Sharing out the kinetic energy in H₆⁵⁺ as a piece of the diamond lattice

Nuclei 1–6, each of charge 1, are fixed at (0,3,1), (1,0,2), (1,2,0), (2,1,1), (3,2,2) and (4,3,1), in units of 1.2/√3. An electron in ℝ³, at distances r₁, …, r₆ from them, has H = −½Δ − 1/r₁ − … − 1/r₆ in atomic units. How well do fragments of fewer than 6 nuclei bound its ground energy E from below?

Bounds are rounded outwards (lower ones down, upper ones up). Gaps, and the percentages of them closed, come from the printed bounds.

The point group is C₁, and no two sites are equivalent. The distances are
site | to 1 | to 2 | to 3 | to 4 | to 5 | to 6
1 | 0 | 2.30 | 1.2 | 1.96 | 2.30 | 2.77
2 | 2.30 | 0 | 1.96 | 1.2 | 1.96 | 3.02
3 | 1.2 | 1.96 | 0 | 1.2 | 1.96 | 2.30
4 | 1.96 | 1.2 | 1.2 | 0 | 1.2 | 1.96
5 | 2.30 | 1.96 | 1.96 | 1.2 | 0 | 1.2
6 | 2.77 | 3.02 | 2.30 | 1.96 | 1.2 | 0

If H is an average of Hamiltonians with charges on fewer sites, E is at least the average of their ground energies, since H's ground state is a trial state for each of these fragments. Single atoms do best with charge 6 each and the weights 1/6, 1/6, 1/6, 1/6, 1/6 and 1/6, which gives E ≥ −18. For more sites, a search with linear programs picks weights, and charges in steps of 0.5. Beyond pairs it skips some sets of sites, favouring the most spread out. Pairs are certified in spheroidal coordinates, larger fragments by Birman–Schwinger.

With nearest-neighbour pairs:
−½Δ − 3/r₁ − 3/r₃ (sites 1.2 apart) ≥ −7.520, weight 1/3
−½Δ − 3/r₂ − 3/r₄ (sites 1.2 apart) ≥ −7.520, weight 1/3
−½Δ − 3/r₅ − 3/r₆ (sites 1.2 apart) ≥ −7.520, weight 1/3
The charges add up: (1/3)(3) = 1 on {1}; (1/3)(3) = 1 on {2}; (1/3)(3) = 1 on {3}; (1/3)(3) = 1 on {4}; (1/3)(3) = 1 on {5}; (1/3)(3) = 1 on {6}. So E ≥ −(1/3)(7.520) − (1/3)(7.520) − (1/3)(7.520) ≥ −7.520.

With all pairs:
−½Δ − 3/r₁ − 3/r₄ (sites 1.96 apart) ≥ −6.149, weight 1/3
−½Δ − 3/r₂ − 3/r₆ (sites 3.02 apart) ≥ −5.504, weight 1/3
−½Δ − 3/r₃ − 3/r₅ (sites 1.96 apart) ≥ −6.149, weight 1/3
The charges add up: (1/3)(3) = 1 on {1}; (1/3)(3) = 1 on {2}; (1/3)(3) = 1 on {3}; (1/3)(3) = 1 on {4}; (1/3)(3) = 1 on {5}; (1/3)(3) = 1 on {6}. So E ≥ −(1/3)(6.149) − (1/3)(5.504) − (1/3)(6.149) ≥ −5.934.

With triples:
−½Δ − 2/r₁ − 2/r₄ − 2/r₆ (sites 1.96, 2.77, 1.96 apart) ≥ −4.225, weight 1/2
−½Δ − 2/r₂ − 2/r₃ − 2/r₅ (sites 1.96, 1.96, 1.96 apart) ≥ −4.451, weight 1/2
The charges add up: (1/2)(2) = 1 on {1}; (1/2)(2) = 1 on {2}; (1/2)(2) = 1 on {3}; (1/2)(2) = 1 on {4}; (1/2)(2) = 1 on {5}; (1/2)(2) = 1 on {6}. So E ≥ −(1/2)(4.225) − (1/2)(4.451) ≥ −4.338.

With quadruples:
−½Δ − 1/r₁ − 1.5/r₂ − 1.5/r₃ − 2/r₅ (sites 2.30, 1.2, 2.30, 1.96, 1.96, 1.96 apart) ≥ −4.199, weight 1/4
−½Δ − 1.5/r₁ − 0.5/r₂ − 2/r₄ − 2/r₆ (sites 2.30, 1.96, 2.77, 1.2, 3.02, 1.96 apart) ≥ −4.290, weight 1/4
−½Δ − 1.5/r₁ − 0.5/r₃ − 2/r₄ − 1.5/r₆ (sites 1.2, 1.96, 2.77, 1.2, 2.30, 1.96 apart) ≥ −4.050, weight 1/4
−½Δ − 2/r₂ − 2/r₃ − 2/r₅ − 0.5/r₆ (sites 1.96, 1.96, 3.02, 1.96, 2.30, 1.2 apart) ≥ −4.741, weight 1/4
The charges add up: (1/4)(1) + (1/4)(1.5) + (1/4)(1.5) = 1 on {1}; (1/4)(1.5) + (1/4)(0.5) + (1/4)(2) = 1 on {2}; (1/4)(1.5) + (1/4)(0.5) + (1/4)(2) = 1 on {3}; (1/4)(2) + (1/4)(2) = 1 on {4}; (1/4)(2) + (1/4)(2) = 1 on {5}; (1/4)(2) + (1/4)(1.5) + (1/4)(0.5) = 1 on {6}. So E ≥ −(1/4)(4.199) − (1/4)(4.290) − (1/4)(4.050) − (1/4)(4.741) ≥ −4.320.

All 6 nuclei together, with 8 Sturmian shells each, give −3.976 ≤ E ≤ −3.963 in 2.2 s. Gaps are measured from −3.963.
fragments | site sets tried | lower | gap/(−E) | previous gap closed | added time
atoms | 6 | −18 | 354% | – | –
nearest-neighbour pairs | 5 | −7.520 | 90% | 75% | 0.2 s
all pairs | 15 | −5.934 | 50% | 45% | 0.4 s
triples | 9 | −4.338 | 9.5% | 81% | 13 s
quadruples | 7 | −4.320 | 9.0% | 5% | 35 s

By weight, the chosen pairs are 2.31 apart, against 1.90 over all 15 pairs. Searching again without one pair takes −5.934 to −6.053 for {1,4}, −6.053 for {2,6} and −6.053 for {3,5}. The pair bound lets each fragment choose its own state, with these uncertified moments:
state | ⟨−½Δ⟩ | ⟨1/r⟩ at 1 | ⟨1/r⟩ at 2 | ⟨1/r⟩ at 3 | ⟨1/r⟩ at 4 | ⟨1/r⟩ at 5 | ⟨1/r⟩ at 6
{1,4}, charges 3, 3 | 4.11 | 1.71 | – | – | 1.71 | – | –
{2,6}, charges 3, 3 | 4.44 | – | 1.66 | – | – | – | 1.66
{3,5}, charges 3, 3 | 4.11 | – | – | 1.71 | – | 1.71 | –
all 6 | 1.0 | 0.633 | 0.717 | 0.931 | 1.24 | 0.907 | 0.579
On average they pay 4.22 of kinetic energy for 10.2 of attraction, where the real state pays 1.0 for 5.0.

The nuclei repel by at least 8.715, so the −7.520 from nearest-neighbour pairs, unlike the atoms' bound, puts this geometry above −0.5, the energy of hydrogen and 5 distant bare nuclei.